Envelope bounds from Coulomb and oscillator tangents

(a) A particle in three dimensions has H = −∇² + V with V = r − 2/r − 4/√(r² + 1) (ħ²/2m = 1). E(n, ℓ) is the level with n radial nodes and angular momentum ℓ. Enclose E(0, 1), E(0, 8) and E(1, 0).
(b) As in (a), with V = r − 2/r − 4/√(r² + 16).

Bounds are rounded outwards (lower ones down, upper ones up). Percentage gaps come from the rounded numbers as printed.

(a) Here V′ = 1 + 2/r² + 4r/(r² + 1)^(3/2), and
  (r²V′)′ = 12r²/(r² + 1)^(5/2) + 2r ≥ 0
  (V′/r)′ = −12r/(r² + 1)^(5/2) − 1/r² − 6/r⁴ ≤ 0
So V is convex in −1/r and concave in r². It lies above each tangent A − Z/r, with levels A − Z²/(2n + 2ℓ + 2)², and below each tangent B + ω²r², with levels B + ω(4n + 2ℓ + 3).

E(0, 1). The best Coulomb contact solves r³V′ = 8, near r = 1.35. At r = 4/3, Z = r²V′ = 6554/1125 and A = V + rV′ = 676/375, so E ≥ 676/375 − (3277/2250)² > −0.32. For the oscillator r³V′ = 25/2 near 1.69. At r = 5/3, ω² = V′/(2r) = 129/250 + 27√34/578 and B = V − rV′/2 = −29/30 − 279√34/578, so E ≤ −29/30 − 279√34/578 + 5√(129/250 + 27√34/578) < 0.66.

E(0, 8). The best Coulomb contact solves r³V′ = 162, near r = 5.10. At r = 5, Z = r²V′ = 27 + 125√26/169 and A = V + rV′ = 10 − √26/169, so E ≥ 10 − √26/169 − (3/2 + 125√26/3042)² > 7.04. For the oscillator r³V′ = 361/2 near 5.31. At r = 11/2, ω² = V′/(2r) = 129/1331 + 16√5/3125 and B = V − rV′/2 = 97/44 − 1484√5/3125, so E ≤ 97/44 − 1484√5/3125 + 19√(129/1331 + 16√5/3125) < 7.40.

E(1, 0). The best Coulomb contact solves r³V′ = 8, near r = 1.35. At r = 3/2, Z = r²V′ = 17/4 + 108√13/169 and A = V + rV′ = 3 − 32√13/169, so E ≥ 3 − 32√13/169 − (17/16 + 27√13/169)² > −0.37. For the oscillator r³V′ = 49/2 near 2.33. At r = 2, ω² = V′/(2r) = 3/8 + 2√5/25 and B = V − rV′/2 = −1/2 − 28√5/25, so E ≤ −1/2 − 28√5/25 + 7√(3/8 + 2√5/25) < 2.21.

The bounds, and their gap as a share of the state's kinetic energy, are
level | lower | upper | numerical (uncertified) | kinetic energy (uncertified) | gap
E(0, 1) | −0.32 | 0.66 | 0.123 | 2.24 | 44%
E(0, 8) | 7.04 | 7.40 | 7.269 | 3.19 | 11%
E(1, 0) | −0.37 | 2.21 | 0.940 | 2.42 | 107%

(b) Here V′ = 1 + 2/r² + 4r/(r² + 16)^(3/2), and
  (r²V′)′ = 192r²/(r² + 16)^(5/2) + 2r ≥ 0
  (V′/r)′ = −12r/(r² + 16)^(5/2) − 1/r² − 6/r⁴ ≤ 0
So V is convex in −1/r and concave in r².

E(0, 1). The best Coulomb contact solves r³V′ = 8, near r = 1.64. At r = 5/3, Z = r²V′ = 98971/19773 and A = V + rV′ = 16786/6591, so E ≥ 16786/6591 − (98971/79092)² > 0.98. For the oscillator r³V′ = 25/2 near 1.99. At r = 2, ω² = V′/(2r) = 3/8 + √5/100 and B = V − rV′/2 = −1/2 − 11√5/25, so E ≤ −1/2 − 11√5/25 + 5√(3/8 + √5/100) < 1.67.

E(0, 8). The best Coulomb contact solves r³V′ = 162, near r = 5.21. At r = 16/3, Z = r²V′ = 36554/1125 and A = V + rV′ = 3919/375, so E ≥ 3919/375 − (18277/10125)² > 7.19. For the oscillator r³V′ = 361/2 near 5.41. At r = 11/2, ω² = V′/(2r) = 129/1331 + 16√185/34225 and B = V − rV′/2 = 97/44 − 1964√185/34225, so E ≤ 97/44 − 1964√185/34225 + 19√(129/1331 + 16√185/34225) < 7.54.

E(1, 0). The best Coulomb contact solves r³V′ = 8, near r = 1.64. At r = 3/2, Z = r²V′ = 17/4 + 108√73/5329 and A = V + rV′ = 3 − 512√73/5329, so E ≥ 3 − 512√73/5329 − (17/16 + 27√73/5329)² > 0.95. For the oscillator r³V′ = 49/2 near 2.60. At r = 3, ω² = V′/(2r) = 1483/6750 and B = V − rV′/2 = −111/250, so E ≤ −111/250 + 7√(1483/6750) < 2.84.

The bounds, and their gap as a share of the state's kinetic energy, are
level | lower | upper | numerical (uncertified) | kinetic energy (uncertified) | gap
E(0, 1) | 0.98 | 1.67 | 1.338 | 1.64 | 42%
E(0, 8) | 7.19 | 7.54 | 7.426 | 3.06 | 11%
E(1, 0) | 0.95 | 2.84 | 1.944 | 1.96 | 96%